Density-matrix conditions for a seven-site cluster with 14 bonds in the attractive Hubbard model

The seven sites have one orbital each, and the 14 bonds are 1–2–…–7, 1–6, 1–7, 2–7, 3–5, 3–6, 4–6, 4–7 and 5–7. The Hamiltonian is H = −t Σ hᵢⱼ + U Σ nᵢ↑nᵢ↓, where hᵢⱼ = Σσ (c†ᵢσ cⱼσ + h.c.) hops along a bond. Here t = 1 and U = −4, so energies are in units of t.

We bound E₀, the lowest energy of this finite lattice model with six electrons and any spin, by minimizing ⟨H⟩ under conditions that every two-electron density matrix obeys. The dual solutions are verified in interval arithmetic.

Bounds are rounded outwards (lower ones down, upper ones up, after a tiny safety margin that can shift even round values). Gaps, gains and their percentages come from the printed numbers, and those marked ≤ are rounded up.

The one-electron levels are −4.135, −1.178, −0.205, 0.512, 1, 1.697 and 2.309, so six free electrons close a shell below a gap of 0.717. The best determinant found gives E₀ ≤ −17.388 and a Lanczos vector of spin 0 over 1225 determinants gives E₀ ≤ −18.249, a correlation energy of 0.861.

Averaged over spin rotations and the symmetry (4↔5), the one- and two-electron density matrices have 437 distinct entries, which fix ⟨H⟩ and are tied by ⟨Σnᵢ⟩ = 6 and ⟨c†c(Σnᵢ − 6)⟩ = 0. Condition D asks for ⟨A†A⟩ ≥ 0 for every combination A of products cc, which gives blocks of 28 singlet and 21 triplet pairs. Alone, it lets all 15 electron pairs take the ground state of two electrons with the one-body terms divided by 5. That energy is at least −4.2112 for a singlet and −1.0627 for a triplet, so E₀ ≥ 15×(−4.2112) = −63.1680. This puts 2.53 electrons in one orbital.

Q does the same for c†c†, and G for c†c less a constant, with 49 charge and 49 spin operators. T1 and T2 ask for ⟨A†A + AA†⟩ ≥ 0 with A made of ccc or of c†cc, in which three-electron terms cancel; T2 has 343 spin-½ and 147 spin-3/2 operators. Symmetry splits the blocks further.

conditions | largest block | seconds | E₀ ≥ | gap/correlation energy
DQ | 22 | 0.1 | −61.270 | 4997%
DG | 37 | 0.3 | −18.529 | 33%
DQG | 37 | 0.2 | −18.480 | 27%
DQG + T1 | 76 | 0.5 | −18.409 | 19%
DQG + T2 terms within a bond | 69 | 0.3 | −18.479 | 27%
DQG + T2 terms on any two sites | 99 | 0.5 | −18.413 | 19%
DQG + T1 + T2 | 234 | 4.9 | −18.291 | 4.9%

The optima found violate the missing conditions by these lowest eigenvalues, for A with a unit vector of coefficients over distinct products of spin orbitals.

optimum | Q (singlet, triplet) | G (charge, spin) | T1 (spin ½, 3/2) | T2 (spin ½, 3/2)
D | −0.86, −0.80 | −3.2, −5.1 | −1.3, −1.2 | −5.1, −5.1
DQ | imposed | −2.0, −2.1 | −0.47, −0.47 | −2.1, −2.1
DG | −0.043, −0.0036 | imposed | −0.040, −0.017 | −0.065, −0.034
DQG | imposed | imposed | −0.031, −0.015 | −0.042, −0.030
DQG + T1 | imposed | imposed | imposed | −0.019, −0.012

A most violated T2 operator at the DQG optimum has 1%, 41% and 58% of its weight on one, two and three sites. Of the 0.189 that T1 and T2 gain together, T1 alone brings 38% and T2 within bonds 1%. Taking one block out of DQG lowers its unrounded bound by 42.598 for G's spin block, 0.056 for G's charge block, 0.048 for D's singlets, 0.048 for Q's singlets and 0.001 for D's triplets, and by under 0.001 for Q's triplets. Some of the uncertified optimal moments compare with the symmetry-averaged trial state's as follows.

moment | DQ | DQG | all five | trial state
⟨n₁⟩ | 0.860 | 1.017 | 0.989 | 0.986
⟨n₂⟩ | 0.875 | 1.358 | 1.394 | 1.424
⟨n₃⟩ | 0.863 | 1.171 | 1.211 | 1.228
⟨n₄⟩ | 0.863 | 0.572 | 0.560 | 0.550
⟨n₆⟩ | 0.847 | 0.591 | 0.562 | 0.545
⟨n₁↑n₁↓⟩ | 2.139 | 0.401 | 0.381 | 0.377
⟨n₂↑n₂↓⟩ | 2.174 | 0.588 | 0.599 | 0.612
⟨n₃↑n₃↓⟩ | 2.141 | 0.483 | 0.491 | 0.496
⟨n₄↑n₄↓⟩ | 2.146 | 0.172 | 0.156 | 0.148
⟨n₆↑n₆↓⟩ | 2.099 | 0.182 | 0.154 | 0.141
⟨h₁₂⟩ | 0.078 | 0.802 | 0.793 | 0.789
⟨h₁₆⟩ | 0.161 | 0.565 | 0.531 | 0.510
⟨h₁₇⟩ | 0.097 | 0.981 | 1.012 | 1.037
⟨h₂₃⟩ | 0.168 | 0.863 | 0.886 | 0.903
⟨h₂₇⟩ | 0.114 | 0.378 | 0.368 | 0.349
⟨S₁·S₂⟩ | −0.002 | −0.044 | −0.048 | −0.049
⟨S₁·S₆⟩ | −0.008 | −0.027 | −0.026 | −0.026
⟨S₁·S₇⟩ | −0.003 | −0.056 | −0.063 | −0.067
⟨S₂·S₃⟩ | −0.008 | −0.043 | −0.050 | −0.053
natural occupation 2 | 0.948 | 1.806 | 1.806 | 1.822
natural occupation 3 | 0.948 | 1.594 | 1.641 | 1.675
natural occupation 4 | 0.875 | 0.381 | 0.352 | 0.328
natural occupation 5 | 0.818 | 0.109 | 0.099 | 0.095

As the electron number N varies, the first three rungs give these lower bounds.

N | best determinant | trial spin | E₀ ≤ | DQ | DG | DQG | last gap/correlation energy
2 | −8.92550 | 0 | −9.22083 | −9.22084 | −9.22084 | −9.22084 | ≤0.01%
3 | −10.547 | 1/2 | −10.976 | −15.983 | −11.293 | −11.292 | 74%
4 | −13.482 | 0 | −14.237 | −26.821 | −14.323 | −14.314 | 10%
5 | −14.690 | 1/2 | −15.420 | −42.060 | −16.429 | −16.400 | 134%
6 | −17.388 | 0 | −18.249 | −61.270 | −18.529 | −18.480 | 27%
7 | −18.349 | 1/2 | −19.069 | −84.001 | −20.271 | −20.143 | 149%
8 | −20.643 | 0 | −21.436 | −65.718 | −21.835 | −21.667 | 29%